Temple's inequality for the spin-3/2 XXZ model on a tetrahedron

The bonds ⟨ij⟩ are 1–2, 1–3, 1–4, 2–3, 2–4, 3–4. H = Σ J [Δ SᵢᶻSⱼᶻ − SᵢˣSⱼˣ − SᵢʸSⱼʸ], in the sector whose total Sᶻ is N below its maximum. Enclose the lowest eigenvalue E₀ for
  (a) N = 4; J = 4; Δ = 4
  (b) N = 4; J = 4; Δ = 2
  (c) N = 4; J = 4; Δ = −2

Bounds on energies and overlaps are rounded outwards (lower ones down, upper ones up). Percentages come from the rounded numbers as printed.

(a) Label each site by its number m of steps down from Sᶻ = 3/2, and write each coefficient as ψ times the root of the product of the binomial coefficients C(3, m). No off-diagonal element is positive, so by Perron–Frobenius some ground state is nonnegative and has every symmetry. Up to the site permutations (1 2 3 4) and (1 2), the amplitudes (with their weights) are ψ₁ on 3100 (36), ψ₂ on 2200 (54), ψ₃ on 2110 (324), ψ₄ on 1111 (81). The weight w counts the configurations that share an amplitude, times that product. H is symmetric for the squared norm Σ wψ², and ⟨H⟩ = Σ wψ(Hψ)/Σ wψ². On the amplitudes, H acts as
  (Hψ)₁ = −36ψ₁ − 12ψ₂ − 36ψ₃
  (Hψ)₂ = −8ψ₁ − 8ψ₂ − 48ψ₃
  (Hψ)₃ = −4ψ₁ − 8ψ₂ − 20ψ₃ − 12ψ₄
  (Hψ)₄ = −48ψ₃ + 24ψ₄

Delete row and column 3. What is left maps (3, 1, 1) to (−120, −32, 24), so none of its levels is below the smallest entry-by-entry ratio of the second vector to the first (Barta). By interlacing, the second level of these equations is at least β = −40. Then ⟨(H − E₀)(H − β)⟩ ≥ 0 gives E₀ ≥ ⟨H⟩ − σ²/(β − ⟨H⟩), for a state of variance σ² with ⟨H⟩ < β (Temple), while E₀ ≤ ⟨H⟩.

ψ = (4, 2, 1, 1) has Hψ = (−204, −96, −64, −24), and
  ⟨ψ|ψ⟩ = 576 + 216 + 324 + 81 = 1197
  ⟨ψ|Hψ⟩ = −29376 − 10368 − 20736 − 1944 = −62424
  ⟨Hψ|Hψ⟩ = 1498176 + 497664 + 1327104 + 46656 = 3369600
So ⟨H⟩ = −62424/1197 = −6936/133 ≤ −52.1503 and σ² = 3369600/1197 − (62424/1197)² ≈ 95.3759. In terms of the three sums, Temple's bound is (β⟨ψ|Hψ⟩ − ⟨Hψ|Hψ⟩)/(β⟨ψ|ψ⟩ − ⟨ψ|Hψ⟩), so E₀ ≥ [−40·(−62424) − 3369600]/[−40·1197 + 62424] = −60.

ψ = (16, 8, 5, 3) has Hψ = (−852, −432, −264, −168), and
  ⟨ψ|ψ⟩ = 9216 + 3456 + 8100 + 729 = 21501
  ⟨ψ|Hψ⟩ = −490752 − 186624 − 427680 − 40824 = −1145880
  ⟨Hψ|Hψ⟩ = 26132544 + 10077696 + 22581504 + 2286144 = 61077888
So ⟨H⟩ = −1145880/21501 ≤ −53.2942 and σ² = 61077888/21501 − (1145880/21501)² ≈ 0.4212. Then E₀ ≥ [−40·(−1145880) − 61077888]/[−40·21501 + 1145880] ≥ −53.3260. This state's squared overlap with the ground state is at least (β − ⟨H⟩)/(β − E₀) (Eckart), and so by the lower bound at least 0.997.

Hence −53.3260 ≤ E₀ ≤ −53.2942, a gap of 0.11% of the trial energy's depth below the best unsymmetrized configuration (at −24). Numerically (uncertified) E₀ ≈ −53.2993, so the lower bound has 84% of the slack.

(b) Now
  (Hψ)₁ = −24ψ₁ − 12ψ₂ − 36ψ₃
  (Hψ)₂ = −8ψ₁ − 4ψ₂ − 48ψ₃
  (Hψ)₃ = −4ψ₁ − 8ψ₂ − 24ψ₃ − 12ψ₄
  (Hψ)₄ = −48ψ₃ + 12ψ₄

Delete row and column 3. What is left maps (3, 1, 1) to (−84, −28, 12), so β = −28.

ψ = (4, 3, 2, 2) has Hψ = (−204, −140, −112, −72), and
  ⟨ψ|ψ⟩ = 576 + 486 + 1296 + 324 = 2682
  ⟨ψ|Hψ⟩ = −29376 − 22680 − 72576 − 11664 = −136296
  ⟨Hψ|Hψ⟩ = 1498176 + 1058400 + 4064256 + 419904 = 7040736
So ⟨H⟩ = −136296/2682 = −7572/149 ≤ −50.8187 and σ² = 7040736/2682 − (136296/2682)² ≈ 42.6316. Then E₀ ≥ [−28·(−136296) − 7040736]/[−28·2682 + 136296] ≥ −52.6871.

ψ = (15, 11, 8, 6) has Hψ = (−780, −548, −412, −312), and
  ⟨ψ|ψ⟩ = 8100 + 6534 + 20736 + 2916 = 38286
  ⟨ψ|Hψ⟩ = −421200 − 325512 − 1067904 − 151632 = −1966248
  ⟨Hψ|Hψ⟩ = 21902400 + 16216416 + 54997056 + 7884864 = 101000736
So ⟨H⟩ = −1966248/38286 ≤ −51.3568 and σ² = 101000736/38286 − (1966248/38286)² ≈ 0.5342. Then E₀ ≥ [−28·(−1966248) − 101000736]/[−28·38286 + 1966248] ≥ −51.3798. This state's squared overlap with the ground state is at least 0.999.

Hence −51.3798 ≤ E₀ ≤ −51.3568, a gap of 0.058% of the trial energy's depth below the best unsymmetrized configuration (at −12). Numerically E₀ ≈ −51.3670, so the lower bound has 56% of the slack.

(c) Now
  (Hψ)₁ = −12ψ₂ − 36ψ₃
  (Hψ)₂ = −8ψ₁ + 4ψ₂ − 48ψ₃
  (Hψ)₃ = −4ψ₁ − 8ψ₂ − 32ψ₃ − 12ψ₄
  (Hψ)₄ = −48ψ₃ − 12ψ₄

Delete row and column 3. What is left maps (3, 2, 1) to (−24, −16, −12), so β = −12.

ψ = (1, 1, 1, 1) has Hψ = (−48, −52, −56, −60), and
  ⟨ψ|ψ⟩ = 36 + 54 + 324 + 81 = 495
  ⟨ψ|Hψ⟩ = −1728 − 2808 − 18144 − 4860 = −27540
  ⟨Hψ|Hψ⟩ = 82944 + 146016 + 1016064 + 291600 = 1536624
So ⟨H⟩ = −27540/495 = −612/11 ≤ −55.6363 and σ² = 1536624/495 − (27540/495)² ≈ 8.8860. Then E₀ ≥ [−12·(−27540) − 1536624]/[−12·495 + 27540] = −55.84.

ψ = (10, 11, 12, 13) has Hψ = (−564, −612, −668, −732), and
  ⟨ψ|ψ⟩ = 3600 + 6534 + 46656 + 13689 = 70479
  ⟨ψ|Hψ⟩ = −203040 − 363528 − 2597184 − 770796 = −3934548
  ⟨Hψ|Hψ⟩ = 11451456 + 20225376 + 144576576 + 43401744 = 219655152
So ⟨H⟩ = −3934548/70479 ≤ −55.8258 and σ² = 219655152/70479 − (3934548/70479)² ≈ 0.0820. Then E₀ ≥ [−12·(−3934548) − 219655152]/[−12·70479 + 3934548] ≥ −55.8277. This state's squared overlap with the ground state is at least 0.999.

Hence −55.8277 ≤ E₀ ≤ −55.8258, a gap of 0.0043% of the trial energy's depth below the best unsymmetrized configuration (at −12). Numerically E₀ ≈ −55.82717, so the upper bound has 72% of the slack.